Error bounds on the C2–C3 π bond order in o-quinone methide

o-Quinone methide, C₇H₆O, is the planar ring C(O)–C(CH₂)–CH–CH–CH–CH, numbered 1 to 6 in that order, with O7 on C1 and C8 on C2. The ring atoms lie on a circle in the yz plane, with z pointing from its centre to C1 and numbers increasing from +z towards +y, and outside bonds are radial (120° angles within substituents). It has C1–C2 = 1.51, C2–C3 = 1.46, C3–C4 = 1.36, C4–C5 = 1.45, C5–C6 = 1.36, C6–C1 = 1.47, C1–O7 = 1.23, C2–C8 = 1.35 and C–H = 1.09 Å. Ĥ is the Coulomb Hamiltonian of 8 π electrons (48 more are frozen) in 8 orbitals: π₁² π₂² π₃² π₄² of Hartree–Fock (RHF) in cc-pVDZ, and the 4 virtual π combinations closest to the STO-3G space. Its rounded integrals define a finite-basis problem, not the continuum one. Energies are in mEh, with totals counted from E(RHF) = −343.417 Eh. The Fock levels are π₁ −551, π₂ −462 (28% on O7), π₃ −402, π₄ −309, π₅ 112 (28% on C8), π₆ 273 (29% on C1), π₇ 286 (27% on C5) and π₈ 456 (19% each on C1 and C2). Percentages are uncertified weights of orbitals on atoms and, below, of vectors in excitations i → a of the RHF determinant (only the largest are listed).

ψ is the lowest of 1764 ¹A′ states (in Cs), and A is the C2–C3 π bond order, ½(u†v + v†u) summed over spin, for their atomic p_x orbitals u and v. Operators are projected on these states. Atomic orbitals are the valence STO-3G functions, projected on the active orbitals and Löwdin-orthogonalized. Enclose ⟨A⟩ in ψ from the means E, a and standard deviations σ, Δ of Ĥ, A in trial states φ: the normalized Møller–Plesset wavefunctions through a given order. A sharp floor under the second level may be used. Bounds are rounded outwards. Widths are taken from the printed bounds; other table entries, intermediate steps and diagnostics use unrounded values.

As an exception, ratios quoted in the text come from the printed numbers. Bounds on sin θ are rounded up, and the worst-case cos θ down.

The one-electron matrix of A has the rounded eigenvalues −0.5, 0 (×6), 0.5. Filling the unrounded ones from either end with 4 pairs gives A₋ = −1 ≤ A ≤ A₊ = 1. Shell by shell, RHF gives 2×0.0787 (π₁) + 2×0.1229 (π₂) + 2×0.0762 (π₃) − 2×0.1093 (π₄) ≈ 0.337. The determinant's Δ² = 2×0.140² (π₄ → π₈) + 2×0.123² (π₃ → π₆) + 2×0.118² (π₄ → π₇) + 2×0.108² (π₂ → π₇) + 2×0.106² (π₃ → π₅) + 2×0.0912² (π₂ → π₅) + … ≈ 0.471², and its σ² = 278² is 6.7% π₃ π₄ → π₅ π₇, 5.8% π₁ π₂ → π₅ π₆ and 5.5% π₂ π₄ → π₅ π₆. The second ¹A′ level (43% π₄ → π₅), rounded down, is β = 148. A verified Cholesky factorization of Ĥ − β plus a rank-one term proves that only ψ lies below it (this step needs the whole matrix, and is not timed below).

Write ψ = φ cos θ + χ sin θ, with χ ⊥ φ. Any admixture of levels above β adds to the spread of φ's energy, so (Temple, Eckart) tan θ ≤ σ/(β − E), which for order 1 is 126.6/(148 + 77.7): at worst, sin θ = 0.490 and cos θ = 0.8717. If B ⪰ 0 has mean b in φ, Cauchy–Schwarz gives ⟨B⟩ ≥ ⟨ψ|B|φ⟩²/b ≥ (b cos θ − Δ sin θ)²/b for a positive bracket (Weinhold). Here a = 0.334 and Δ = 0.4778. For B = A + 1 the bracket is 1.334×0.8717 − 0.4778×0.490 = 0.929, so ⟨A⟩ ≥ −1 + 0.929²/1.334 ≈ −0.36. For B = 1 − A the bracket is 0.666×0.8717 − 0.4778×0.490 = 0.346, so ⟨A⟩ ≤ 1 − 0.346²/0.666 ≈ 0.9.

The same steps for each trial state, with the milliseconds taken to find it, give:
φ | dimension | ms | E | σ | a | Δ | sin θ ≤ | lower | upper
RHF | 1 | <0.1 | 0.0 | 278 | 0.337 | 0.471 | 0.883 | −0.97 | A₊
order 1 | 153 | 4 | −77.7 | 127 | 0.334 | 0.478 | 0.490 | −0.36 | 0.82
order 2 | 1195 | 7 | −94.2 | 72.2 | 0.327 | 0.486 | 0.286 | −0.04 | 0.62
order 3 | 1747 | 9 | −99.2 | 43.8 | 0.322 | 0.492 | 0.175 | 0.11 | 0.51
order 4 | 1764 | 12 | −100.9 | 26.8 | 0.319 | 0.496 | 0.108 | 0.20 | 0.43
order 6 | 1764 | 18 | −101.7 | 9.56 | 0.318 | 0.500 | 0.0383 | 0.278 | 0.357
order 8 | 1764 | 24 | −101.7 | 3.15 | 0.319 | 0.501 | 0.0127 | 0.306 | 0.332

The RHF value, 0.33698, is first excluded by order 8, and that proves that correlation in this space lowers ⟨A⟩ by 0.004 to 0.031. The width at order 8 is 152% of 0.0171, the distance from RHF's 0.3370 to the uncertified true 0.3199.

Diagonalization (uncertified) gives E₀ = −101.75 and ⟨A⟩ = 0.3199, and locates the slack. For some of the trial states, the table compares the bound on sin θ that an exact E₀ would allow with the true value, and then shows what the error χ is made of and how much it changes ⟨A⟩:
φ | E − E₀ | Eckart's √((E − E₀)/(β − E₀)) | true sin θ | χ | unsigned cosine of χ and (A − a)φ | linear term, sin 2θ ⟨χ, Aφ⟩ | ⟨A⟩ − a
order 1 | 24 | 0.32 | 0.21 | 64% doubles | 0.076 | −0.015 | −0.014
order 2 | 7.5 | 0.18 | 0.12 | 47% doubles | 0.069 | −0.0080 | −0.0074
order 3 | 2.5 | 0.11 | 0.069 | 41% doubles | 0.032 | −0.0022 | −0.0019
order 4 | 0.86 | 0.059 | 0.039 | 39% doubles | 0.017 | 0.00068 | 0.00076
order 6 | 0.098 | 0.020 | 0.013 | 41% doubles | 0.13 | 0.0016 | 0.0017

At order 2, the bound on sin θ is 2.4 times the truth: it allows for an error only 250 above E₀, while the root-mean-square excitation is 603.

With order 8's sin θ ≤ 0.0127, the same quantity at some other places is bounded too:
place | range | RHF | a | Δ | lower | upper
C1–C2 | [−1, 1] | 0.263 | 0.249 | 0.498 | 0.236 | 0.262
C3–C4 | [−1, 1] | 0.887 | 0.832 | 0.407 | 0.821 | 0.843
C4–C5 | [−1, 1] | 0.353 | 0.325 | 0.506 | 0.311 | 0.338
C5–C6 | [−1, 1] | 0.886 | 0.837 | 0.401 | 0.826 | 0.848
C6–C1 | [−1, 1] | 0.331 | 0.303 | 0.495 | 0.289 | 0.316
C1–O7 | [−1, 1] | 0.845 | 0.821 | 0.397 | 0.810 | 0.831
C2–C8 | [−1, 1] | 0.897 | 0.842 | 0.402 | 0.831 | 0.852

This proves the order C1–C2 < {C6–C1, C2–C3, C4–C5} < {C1–O7, C3–C4, C5–C6, C2–C8}.